Moment hierarchy for the spin-1/2 XXZ model on a 1/4-depleted body-centred cubic lattice, J = (1, 1), Δ = 0.5

Spins 1/2 with Pauli matrices X, Y, Z sit on an infinite body-centred cubic lattice with 1/4 of its sites removed. Its 3D cell has three sites (A1, A2, B), and A2(1,0,0) is A2 shifted by (1,0,0) cells. Each cell's eight bonds form two symmetry classes:
class 1, J₁ = 1: A1–A2, A1–A2(1,0,0), A1–A2(0,−1,0), A1–A2(1,−1,0) (making sheets)
class 2, J₂ = 1: A1–B(0,0,1), A1–B(1,0,1), A2–B, A2–B(1,0,0) (making one-dimensional strands)
H = Σ J (XᵢXⱼ + YᵢYⱼ + Δ ZᵢZⱼ) counts each bond once, with Δ = 0.5. Bound the ground-state energy per site, e.

Bounds and proved ranges are rounded outwards (lower ends down, upper ends up). Gaps and percentages come from the printed numbers.

Let t₁, t₂ be the means of ⟨XX + YY⟩ over each class and z₁, z₂ those of ⟨ZZ⟩ over each class. Then e = (4/3)t₁ + (4/3)t₂ + (2/3)z₁ + (2/3)z₂. Averaged over spin rotations about z, a bond has ⟨XX⟩ = ⟨YY⟩ = t/2. One bond splits into blocks with ZZ = −1 and 1, with levels −2.5, 1.5, 0.5. Term by term, e ≥ −(8/3) × 2.5 > −6.6667.

Any state bounds e from above. These repeat a unit along the given cell vectors, perhaps with commuting or disjoint gates on top, so that interval arithmetic can evaluate them on the infinite lattice.
optimized unit | repeated by | e ≤
six unentangled spins | (1,0,0) (1,−1,−2) (0,1,0) | −2.6666
six spins with 16 commuting gates exp(−iθSᶻSᶻ), one a bond, in local axes | (1,0,0) (1,−1,−2) (0,1,0) | −2.9811
one 15-site and one 9-site cluster | (2,1,0) (2,−1,0) (1,−1,−2) | −2.8537
one 14-site and one 10-site cluster joined by five 4-site and one 3-site gate | (2,0,0) (1,−1,−2) (0,2,0) | −2.9569

The matrix ⟨P†Q⟩ over any list of operators is positive semidefinite in every state. A ground state averaged over symmetries keeps its energy, so entries can be equated under translations and 8 point operations, and many vanish or coincide by spin symmetries and time reversal. Optimizing over the remaining entries, or moments, is a semidefinite program, whose dual certificate is verified in interval arithmetic. Lists are centred on A1 and B, with 1 included, and reach is the sum of an operator's sites' distances from the centre, in bonds. For example, with A1, A2, B(0,0,1), A2(1,0,0) as sites 0 to 3, the matrix's real part includes
P \ Q | X₀ | X₁ | X₂ | iZ₀Y₂ | iZ₀Y₃
X₀ | 1 | (1/2)t₁ | (1/2)t₂ | (1/2)t₂ | (1/2)t₁
X₁ | (1/2)t₁ | 1 | ⟨X₁X₂⟩ | 0 | 0
X₂ | (1/2)t₂ | ⟨X₁X₂⟩ | 1 | −z₂ | 0
iZ₀Y₂ | (1/2)t₂ | 0 | −z₂ | 1 | ⟨Y₂Y₃⟩
iZ₀Y₃ | (1/2)t₁ | 0 | 0 | ⟨Y₂Y₃⟩ | 1

rung | operators added (how many at each centre) | moments | e ≥ | relative gap to −2.9811 | uncertified t₁, t₂, z₁, z₂ | seconds
1 | X, Y, Z to reach 1 (21+15); H's own bond strings to reach 1 (18+12) | 20 | −3.4747 | 17% | −1.07, −1.19, −0.28, −0.40 | <0.1
2 | X, Y, Z to reach 2 (72+57) | 92 | −3.4747 | 17% | −1.07, −1.19, −0.28, −0.40 | <0.1
3 | other Pauli strings on bonds to reach 1 (36+24) | 92 | −3.2506 | 9.0% | −1.07, −1.15, −0.19, −0.23 | <0.1
4 | products of spins two steps apart to reach 2 (288+180) | 907 | −3.1444 | 5.5% | −1.03, −1.13, −0.16, −0.23 | 0.7
5 | three-spin products to reach 2 (405+162) | 907 | −3.1402 | 5.3% | −1.03, −1.13, −0.17, −0.23 | 1
6 | X, Y, Z to reach 3 (186+165); H's own bond strings to reach 3 (96+72); other Pauli strings on bonds to reach 3 (192+144) | 4077 | −3.0837 | 3.4% | −1.03, −1.10, −0.15, −0.20 | 31
Three-spin products live on connected triples.

Starting from rung 5's −3.1402, each group of operators is either dropped or extended by one shell, and the extensions' gains were used to choose rung 6:
operators | e ≥ if dropped | next reach (how many) | moments | e ≥ if extended
X, Y, Z | −3.1402 | 3 (186+165) | 2973 | −3.1013
H's own bond strings | −3.1402 | 3 (96+72) | 1925 | −3.1337
other Pauli strings on bonds | −3.1402 | 3 (192+144) | 2115 | −3.1125
products of spins two steps apart | −3.2271 | not run | – | –
three-spin products | −3.1444 | 3 (1107+702) | 3064 | −3.1028
Dropping products of spins two steps apart costs most, 0.0869 or 55% of that rung's gap. Of the extensions that were run, that of X, Y, Z gains most, 0.0389 or 24% of that rung's gap. Adding other Pauli strings on bonds gained 0.2241 at first, but none of that is lost by dropping them now.

Rung 6 raises the −6.6667 found by hand to −3.0837, with a separate certificate that isn't printed. So −3.0837 ≤ e ≤ −2.9811, which is 0.3145 to 0.4171 below the unentangled state's −2.6666. Quantum Monte Carlo on 1080 sites at temperature 1/10 gives an uncertified −3.0148 ± 0.0012, 67% of the way from the lower bound to the upper. Minimizing and maximizing a mean under rung 5 and e ≤ −2.9811 bounds it too.
symmetry-averaged mean | rung 6, uncertified | best trial state | proved range
t₁ | −1.032 | −1.019 | −1.121 to −0.818
t₂ | −1.104 | −1.070 | −1.174 to −0.926
z₁ | −0.154 | −0.130 | not run
z₂ | −0.200 | −0.164 | −0.434 to −0.049
XX on A1–A1(1,0,0) (2 steps) | 0.455 | not run | 0.256 to 0.575
XX on A1–B(1,0,0) (2 steps) | 0.453 | not run | 0.263 to 0.557
XX on A1–A1(0,0,1) (3 steps) | −0.438 | not run | −0.556 to −0.079
XX on A1–A2(−1,0,0) (3 steps) | −0.436 | not run | not run
XX on A1–A2(1,−1,−1) (4 steps) | 0.457 | not run | not run

At other values of Δ, rung 5 and a state with commuting gates, its repeating unit and angles chosen afresh for each row, give these bounds, beside the rung's uncertified means:
Δ | e ≥ | e ≤ | relative gap | t₁ | t₂ | z₁ | z₂ | XX on A1–A1(1,0,0)
−0.1 | −2.8777 | −2.7849 | 3.3% | −1.07 | −1.12 | −0.11 | −0.15 | 0.50
0.1 | −2.9536 | −2.8411 | 4.0% | −1.06 | −1.12 | −0.13 | −0.18 | 0.48
0.3 | −3.0408 | −2.9068 | 4.6% | −1.05 | −1.13 | −0.15 | −0.20 | 0.47
0.7 | −3.2535 | −3.0633 | 6.2% | −1.00 | −1.12 | −0.19 | −0.26 | 0.44
0.9 | −3.3894 | −3.1525 | 7.5% | −0.93 | −1.06 | −0.27 | −0.34 | 0.39
1.3 | −4.0174 | −3.8952 | 3.1% | −0.43 | −0.54 | −0.77 | −0.80 | 0.10